Bosons with frustrated hopping on the pyrochlore lattice at filling 1/3

Each site of the infinite pyrochlore lattice (corner-sharing tetrahedra) holds any number of bosons, n = b†b. A site has 6 neighbours.
H = Σ_⟨ij⟩ K_ij + Σ u_i, with K_ij = b_i†b_j + h.c. and u = 6n(n − 1).
Bound e, the lowest energy per site at mean density ⟨n⟩ = 1/3.

Bounds and percentage ranges are rounded outwards (lower ends down, upper ends up). Gaps and other percentages come from the printed numbers.

Anderson's bound writes H as a sum of overlapping cluster Hamiltonians h, each at least its lowest level. A chemical potential handles the density: replacing u by v = u + 6n shifts e by 2. Each h conserves N = Σ n, so small N can be diagonalized (levels at or near the minimum are rounded down, to certified floors). For the tail of large N, h is bounded by a sum of one-site floors, since ±K_ij ≤ n_i + n_j.
A bond has h = K₁₂ + (1/6)(v₁ + v₂). On |0, 2⟩, |1, 1⟩, |2, 0⟩ it is [4, √2, 0; √2, 2, √2; 0, √2, 4]. For N = 0…2 the lowest levels are 0, −0.0001, 0.764. For whole n the floor is n² − n ≥ 0 on each end, so h ≥ 0 for all N. So e ≥ −2 + 3 × (−0.0001) ≥ −2.001.

For the star of bonds around a site, let h be 0.52u + 2.16n at the centre, plus the mean of 0.48u + 1.89n + 3K over its 6 neighbours. For N = 0…5 the lowest levels are 0, −0.296, −0.4224, −0.422, −0.307, −0.074, and none is below 0.291 from there to N = 8. For whole n the floor is 3.12n² − 3.96n ≥ 0.76n − 1.6 on the centre and 0.48n² − 0.665n ≥ 0.76n − 0.945 on each of 6 tips, so h ≥ 0.76N − 7.27, which is at least −0.43 from N = 9 on. The stars add up to H with u replaced by u + 4.05n, so e ≥ −1.35 − 0.43 ≥ −1.780.

Trial states bound e from above. The best Gutzwiller product of one-site states that was found has probabilities P(0), P(1), … ≈ 0.670, 0.327, 0.003, <0.001, … with |⟨b⟩| = 0.51; its phases are optimized over a 4-site cell. From its unrounded amplitudes, on-site energy 0.0401 and hopping −0.5298 give e ≤ −0.489. Products of clusters of 2 sites, holding 1/6 of the bonds, give −0.516. Those of 3 sites, holding 1/3 of the bonds, give −0.524. Those of 4 sites, holding 1/2 of the bonds, give −0.532.

In the table, a cluster's bonds first have equal weights within a class, each with its share of its ends. Then each u, n and bond gets its own weight. The chemical potential is optimized for every entry. Sectors up to the listed N are certified one by one. A star's rim is the bonds among its tips. A 4-clique is four mutually bonded sites. An asterisk means that the tail's floor is reached, so a higher N could do better. Gaps from the reweighted bounds to −0.532 are relative to T = 0.557, the size of the hopping energy in the cluster product.
clusters | sites | N ≤ | states in the largest sector | e ≥ (equal) | e ≥ (reweighted) | gap | seconds
bonds | 2 | 24 | 25 | −2.001 | −2.001 | 264% | 0.1
pairs of adjacent bonds | 3 | 4 | 15 | −2.001 | −2.001 | 264% | 0.06
triangles | 3 | 4 | 15 | −1.001 | −1.001 | 84% | 0.04
4-cliques | 4 | 6 | 84 | −0.667 | −0.667 | 24% | 0.1
stars | 7 | 8 | 3003 | −1.776 | −1.773* | 223% | 14
stars with their rims | 7 | 8 | 3003 | −1.201* | −1.112* | 104% | 16

At the optimum the 4-site cluster has N = 0, 1 and 2 with weights 0.24, 0.19 and 0.57, and P(n) ≈ 0.667, 0.333, <0.001, …, against 0.669, 0.329, 0.002, <0.001, … in the cluster product. Thus −0.667 ≤ e ≤ −0.532, and the Gutzwiller bound is too high by 7.7% to 32% of T.

With the hopping scaled by s, using reweighted 4-cliques:
s | e ≥ | Gutzwiller e ≤ | its largest |⟨b⟩|
1/4 | −0.167 | −0.114 | 0.48
1/2 | −0.334 | −0.234 | 0.50
3/4 | −0.501 | −0.359 | 0.51
5/4 | −0.834 | −0.624 | 0.52
3/2 | −1.001 | −0.762 | 0.53
2 | −1.334 | −1.048 | 0.54
As e is concave in s, the true hopping energy at s = 1 is at least (−1.334 + 0.532)/1 = −0.802 and at most (−0.532 + 0.167)/0.75 < −0.486.